A pentagon in the magnetic field B = 4

The vertices are (0, 0), (3, 0), (2, 3), (1, 3) and (0, 2). Bound the lowest eigenvalue λ₁ of the continuum (−i∇ − A)², with curl A = B and hard walls.

Bounds, including that on |A|, are rounded outwards (lower ones down, upper ones up). Percentages come from the printed bounds.

The flux is 4×7/2π = 4.46 quanta. Take A = B(−0.4y + 0.4, 0.6x − 0.9).

corner | A/B | squared
(0, 0) | (0.4, −0.9) | 0.97
(3, 0) | (0.4, 0.9) | 0.97
(2, 3) | (−0.8, 0.3) | 0.73
(1, 3) | (−0.8, −0.3) | 0.73
(0, 2) | (−0.4, −0.9) | 0.97

So |A| ≤ 0.985B, and by the triangle inequality no √λₙ moves faster than 0.985 per unit of B. If the bound so carried for level n exceeds Ritz value n − 1, Lehmann–Goerisch restores tight lower bounds below n. Each step thus spends at least one level. At B = 0, where Lehmann–Goerisch starts the chain from Liu's bound on a higher level, 2.8736 ≤ λ₁ ≤ 2.8738. Each row carries one bound to the next field, checks it against the Ritz value below it, and encloses λ₁ there.

at the old B | new B | carried bound | Ritz | λ₁
λ₃₃ ≥ 70.34 | 0.02 | (√70.34 − 0.0197)² ≥ 70.00 | λ₃₂ ≤ 68.73 | 2.873 to 2.874
λ₂₉ ≥ 63.06 | 0.04 | (√63.06 − 0.0197)² ≥ 62.74 | λ₂₈ ≤ 60.89 | 2.873 to 2.874
λ₂₇ ≥ 59.50 | 0.1 | (√59.50 − 0.0591)² ≥ 58.59 | λ₂₆ ≤ 55.52 | 2.874 to 2.875
λ₂₆ ≥ 55.00 | 0.12 | (√55.00 − 0.0197)² ≥ 54.70 | λ₂₅ ≤ 53.83 | 2.875 to 2.876
λ₂₅ ≥ 52.96 | 0.14 | (√52.96 − 0.0197)² ≥ 52.67 | λ₂₄ ≤ 51.87 | 2.875 to 2.876
λ₂₂ ≥ 49.90 | 0.22 | (√49.90 − 0.0788)² ≥ 48.79 | λ₂₁ ≤ 47.63 | 2.878 to 2.880
λ₂₁ ≥ 47.23 | 0.32 | (√47.23 − 0.0985)² ≥ 45.88 | λ₂₀ ≤ 44.88 | 2.884 to 2.885
λ₂₀ ≥ 44.42 | 0.44 | (√44.42 − 0.1182)² ≥ 42.85 | λ₁₉ ≤ 41.83 | 2.894 to 2.895
λ₁₉ ≥ 41.49 | 0.52 | (√41.49 − 0.0788)² ≥ 40.48 | λ₁₈ ≤ 39.93 | 2.903 to 2.904
λ₁₈ ≥ 39.69 | 0.6 | (√39.69 − 0.0788)² ≥ 38.70 | λ₁₇ ≤ 38.18 | 2.913 to 2.914
λ₁₇ ≥ 37.94 | 0.64 | (√37.94 − 0.0394)² ≥ 37.45 | λ₁₆ ≤ 37.08 | 2.918 to 2.919
λ₁₆ ≥ 36.92 | 0.74 | (√36.92 − 0.0985)² ≥ 35.73 | λ₁₅ ≤ 35.34 | 2.933 to 2.934
λ₁₅ ≥ 35.13 | 1 | (√35.13 − 0.2561)² ≥ 32.15 | λ₁₄ ≤ 32.04 | 2.982 to 2.983
λ₁₄ ≥ 31.72 | 1.06 | (√31.72 − 0.0591)² ≥ 31.05 | λ₁₃ ≤ 30.73 | 2.996 to 2.997
λ₁₃ ≥ 30.58 | 1.32 | (√30.58 − 0.2561)² ≥ 27.81 | λ₁₂ ≤ 27.60 | 3.062 to 3.063
λ₁₂ ≥ 27.43 | 1.44 | (√27.43 − 0.1182)² ≥ 26.20 | λ₁₁ ≤ 26.01 | 3.098 to 3.099
λ₁₁ ≥ 25.96 | 1.6 | (√25.96 − 0.1576)² ≥ 24.37 | λ₁₀ ≤ 24.15 | 3.150 to 3.151
λ₁₀ ≥ 24.05 | 1.74 | (√24.05 − 0.1379)² ≥ 22.71 | λ₉ ≤ 22.53 | 3.199 to 3.200
λ₉ ≥ 22.45 | 2.08 | (√22.45 − 0.3349)² ≥ 19.38 | λ₈ ≤ 19.24 | 3.336 to 3.337
λ₈ ≥ 19.17 | 2.28 | (√19.17 − 0.197)² ≥ 17.48 | λ₇ ≤ 17.34 | 3.426 to 3.427
λ₇ ≥ 17.30 | 2.42 | (√17.30 − 0.1379)² ≥ 16.17 | λ₆ ≤ 15.99 | 3.494 to 3.495
λ₆ ≥ 15.95 | 2.88 | (√15.95 − 0.4531)² ≥ 12.53 | λ₅ ≤ 12.49 | 3.741 to 3.742
λ₅ ≥ 12.42 | 3.02 | (√12.42 − 0.1379)² ≥ 11.46 | λ₄ ≤ 11.42 | 3.823 to 3.824
λ₄ ≥ 11.36 | 3.54 | (√11.36 − 0.5122)² ≥ 8.169 | λ₃ ≤ 8.124 | 4.154 to 4.155
λ₃ ≥ 8.094 | 3.98 | (√8.094 − 0.4334)² ≥ 5.815 | λ₂ ≤ 5.779 | 4.463 to 4.464
λ₂ ≥ 5.766 | 4 | (√5.766 − 0.0197)² ≥ 5.671 | λ₁ ≤ 4.479 | 4.47845 to 4.47856

After 26 steps with 561 quintic functions (13 s), 4.47845 ≤ λ₁ ≤ 4.47856, a width of 0.0069% of the magnetic shift, which is about 4.47856 − 2.8736 = 1.60496. The Landau bound λ₁ ≥ B reaches 89% of λ₁, and the diamagnetic bound, which is the field-free 2.8736, reaches 64%. Uncertified, the field-free state has the position covariance C ≈ [0.204, −0.010; −0.010, 0.258], so its shift B² det C/tr C ≈ 1.82 in the best linear gauge is 1.13 times the true one.